Weighted clusters for the spin-1/2 J–Q model on the columnar dimer cubic lattice, J = (0.5, 0.4, 1), Q = 5

Spins 1/2 sit on the infinite columnar dimer cubic lattice. Its 3D cell has two sites (A1, A2), and A2(−1,0,0) is A2 shifted by (−1,0,0) cells. Each cell's six bonds form three symmetry classes:
class 1, J₁ = 0.5: A1–A2 (making dimers)
class 2, J₂ = 0.4: A1–A2(−1,0,0) (making dimers)
class 3, J₃ = 1: A1–A1(0,1,0), A1–A1(0,0,1), A2–A2(0,1,0), A2–A2(0,0,1) (making sheets)
H = Σ J Sᵢ·Sⱼ − Q Σ R counts each bond once, with Q = 5 and ħ = 1. Each cell has a term R on the rings A1–A1(0,0,1)–A1(0,1,1)–A1(0,1,0) and A2–A2(0,0,1)–A2(0,1,1)–A2(0,1,0). On a ring 1–2–3–4, R = Π₁₂Π₃₄ + Π₁₄Π₂₃, with the singlet projector Πᵢⱼ = 1/4 − Sᵢ·Sⱼ. Bound the ground-state energy per site, e.

Bounds are rounded outwards (lower ones down, upper ones up). Unless stated otherwise, gaps and percentages come from the printed numbers.

Let c₁, c₂, c₃ be the means of ⟨S·S⟩ over each class and r that of ⟨R⟩ over the rings. Then e = 0.25 c₁ + 0.2 c₂ + 2c₃ − 5r. One bond has S·S = −3/4, 1/4 at total spin 0, 1, with levels −0.375, 0.125 in class 1; −0.3, 0.1 in class 2; −0.75, 0.25 in class 3. R lies between 0 and 3/2. Term by term, e ≥ −(1/2) × 0.375 − (1/2) × 0.3 − 2 × 0.75 − 7.5 = −9.3375.

Any state bounds e from above. These repeat a unit along the given cell vectors, perhaps with commuting or disjoint gates on top, so that interval arithmetic can evaluate them on the infinite lattice.
optimized unit | repeated by | e ≤
four unentangled spins | (1,0,0) (0,1,1) (0,1,−1) | −3.1125 + 10⁻⁶
one 16-site cluster | (1,0,2) (1,0,−2) (0,2,0) | −4.3905
one 16-site cluster joined by four 4-site gates | (1,0,0) (0,2,2) (0,2,−2) | −4.5560

For Anderson's cluster bound, spread one cell's total couplings, 0.5 for c₁, 0.4 for c₂, 4 for c₃ and −10 for r, over the matching terms in a cluster, to make an operator W. Averaged over its symmetry copies, ⟨W⟩ = 2e in the ground state, so e ≥ λ/2 for its lowest eigenvalue λ. The weights can be tuned, and other terms added with weights that cancel over equivalent places, since neither changes that average. These are five of 38 clusters tried with tuned weights, each the best trade-off of bound and simplicity in its size range, except III, picked as a weaker contrast:
I, a class-3 bond with eight of its ten neighbours: A1, A1(0,1,0), A1(0,0,1), A1(0,0,−1), A1(0,1,1), A1(0,1,−1), A2(−1,0,0), A2(−1,1,0), A2, A1(0,−1,0)
II, A1 with its six neighbours and five further sites: A1, A2(−1,0,0), A2, A1(−1,0,0), A1(0,1,0), A1(0,−1,0), A1(0,0,1), A1(0,0,−1), A1(0,1,1), A1(0,1,−1), A1(0,−1,1), A1(0,−1,−1)
III, a hexagon with six of its 20 neighbours: A1, A1(0,1,0), A1(0,1,1), A2(−1,1,1), A2(−1,0,1), A2(−1,0,0), A1(0,0,1), A2(−1,1,0), A2, A1(−1,0,0), A2(0,1,1), A1(−1,1,1)
IV, A1 with its six neighbours and six further sites: A1, A2(−1,0,0), A2, A1(−1,0,0), A1(1,0,0), A1(0,1,0), A1(0,−1,0), A1(0,0,1), A1(0,0,−1), A1(0,1,1), A1(0,1,−1), A1(0,−1,1), A1(0,−1,−1)
V, A1 with its six neighbours and nine further sites: A1, A2(−1,0,0), A2, A1(−1,0,0), A1(0,1,0), A1(0,−1,0), A1(0,0,1), A1(0,0,−1), A1(0,1,1), A1(0,1,−1), A1(0,−1,1), A1(0,−1,−1), A2(0,1,0), A2(0,−1,0), A2(0,0,1), A2(0,0,−1)

The table has certified lower bounds on e, with the number of free weights in brackets. The gap is from a row's best bound to the best trial state's energy, relative to 3.9310, that state's depth below the infinite-temperature energy −0.625.
cluster | sites | bonds by class | equal weights | tuned weights | added pair terms | added four-site terms | gap | seconds
I | 10 | 1+2+9 | −7.5452 | −5.5075 (6) | −5.4509 (18) | −5.4486 (156) | 23% | 5
II | 12 | 2+1+12 | −5.9240 | −5.2962 (2) | −5.1969 (5) | −5.1905 (13) | 16% | 1
III | 12 | 4+4+8 | −8.5013 | −8.5013 (1) | −8.5013 (4) | −8.5013 (20) | 100% | 0.6
IV | 13 | 2+2+12 | −5.9874 | −5.2962 (3) | −5.1965 (9) | −5.1902 (17) | 16% | 4
V | 16 | 6+1+16 | −5.8591 | −5.2881 (4) | −5.1783 (13) | not run | 16% | 38
On V, tuned weights close 44% of the gap from −5.8591 and added pair terms 8.4%. The 10 sites of I beat the 12 of III by 3.0527.

Number the sites of II from 1 to 12. Each row's terms share its weight evenly.
for | terms | equal weight | mean in a ground state of that W | tuned weight
c₁ | 1–3 | 0.25 | −0.092 | 0.5
c₁ | 2–4 | 0.25 | −0.743 | 0
c₂ | 1–2 | 0.4 | −0.026 | 0.4
c₃ | 1–5, 1–6, 1–7, 1–8 | 4/3 | −0.327 | 17.1
c₃ | 5–9, 5–10, 6–11, 6–12, 7–9, 7–11, 8–10, 8–12 | 8/3 | −0.409 | −13.1
r | 1–7–9–5, 6–11–7–1, 8–1–5–10, 12–6–1–8 | −10 | 1.010 | −10
Equal weights let c₃ be −0.409 on 5–9 but −0.327 on the equivalent 1–5. Tuning gives these two terms the weights −1.6 and 4.3, and both means become −0.351 in a mixture of the tuned W's lowest states. For total Sᶻ = 0, 1, 2, 3, 4, W's lowest levels are −10.5931, −10.5931, −10.5867, −10.5598, −10.0928, and no other sector goes below the least of them. With these rounded weights, interval Cholesky factorization proves W ≥ −10.5932, so e ≥ −5.2966. The table's −5.2962 comes from a separate certificate, with the weights tuned to seven decimals.

That optimum still tells apart operators that the lattice makes equivalent. Added terms equalize the sets (a) and (b) in turn, each the best of up to four tried, using two of the three further free weights.
set | added terms | mean just before its turn | weight
(a) | S·S on 1–9, 1–10, 1–11, 1–12 | 0.176 | −5.07
(a) | S·S on 5–7, 5–8, 6–7, 6–8 | 0.218 | 5.07
(b) | S·S on 1–4 | 0.061 | −0.06
(b) | S·S on 2–3 | 0.250 | 0.06
The six earlier weights are now 0.53, −0.03, 0.4, 19.35, −15.35, −10. With this rounding, W ≥ −10.3965, so e ≥ −5.1983, a gain of 0.0983. With unrounded weights, the two steps bring 97% and 3% of the gain. The table's −5.1969 comes from a separate certificate, with all five free weights tuned to seven decimals.

The best lower bound is the table's entry for V with added pair terms, whose certificate isn't printed. So −5.1783 ≤ e ≤ −4.5560, which is 1.4435 to 2.0658 below the unentangled state's −3.1125. Diagonalizing 20 sites with periods (1,2,1) (1,−1,−1) (0,2,−2) gives an uncertified −4.9462.
uncertified mean | optimum of cluster V | best trial state | difference × coefficient in e
c₁ | −0.0408 | −0.1117 | −0.0177
c₂ | −0.1135 | −0.1037 | 0.0020
c₃ | −0.3396 | −0.3197 | 0.0398
r | 0.8932 | 0.7736 | 0.5980
The last column adds up to 0.6221, which differs from cluster V's gap of 0.6223 owing to rounding.

Retuning cluster II, without added terms, at other values of Q gives these bounds, beside its uncertified means:
Q | e ≥ | c₁ | c₂ | c₃ | r
2 | −2.5807 | −0.14 | −0.14 | −0.36 | 0.90
3 | −3.4822 | −0.13 | −0.13 | −0.36 | 0.90
4 | −4.3881 | −0.12 | −0.12 | −0.35 | 0.91
6 | −6.2055 | −0.11 | −0.10 | −0.35 | 0.91
7 | −7.1156 | −0.10 | −0.10 | −0.35 | 0.91
9 | −8.9372 | −0.10 | −0.10 | −0.35 | 0.91
Used as a trial state at another Q, the original ground state has energy e + (−r)(Q − 5), which can't be below that row's bound. Since e ≤ −4.5560, Q = 9 gives r ≤ (−8.9372 + 4.5560)/(−4) ≤ 1.096 and Q = 2 gives r ≥ (−2.5807 + 4.5560)/3 ≥ 0.658.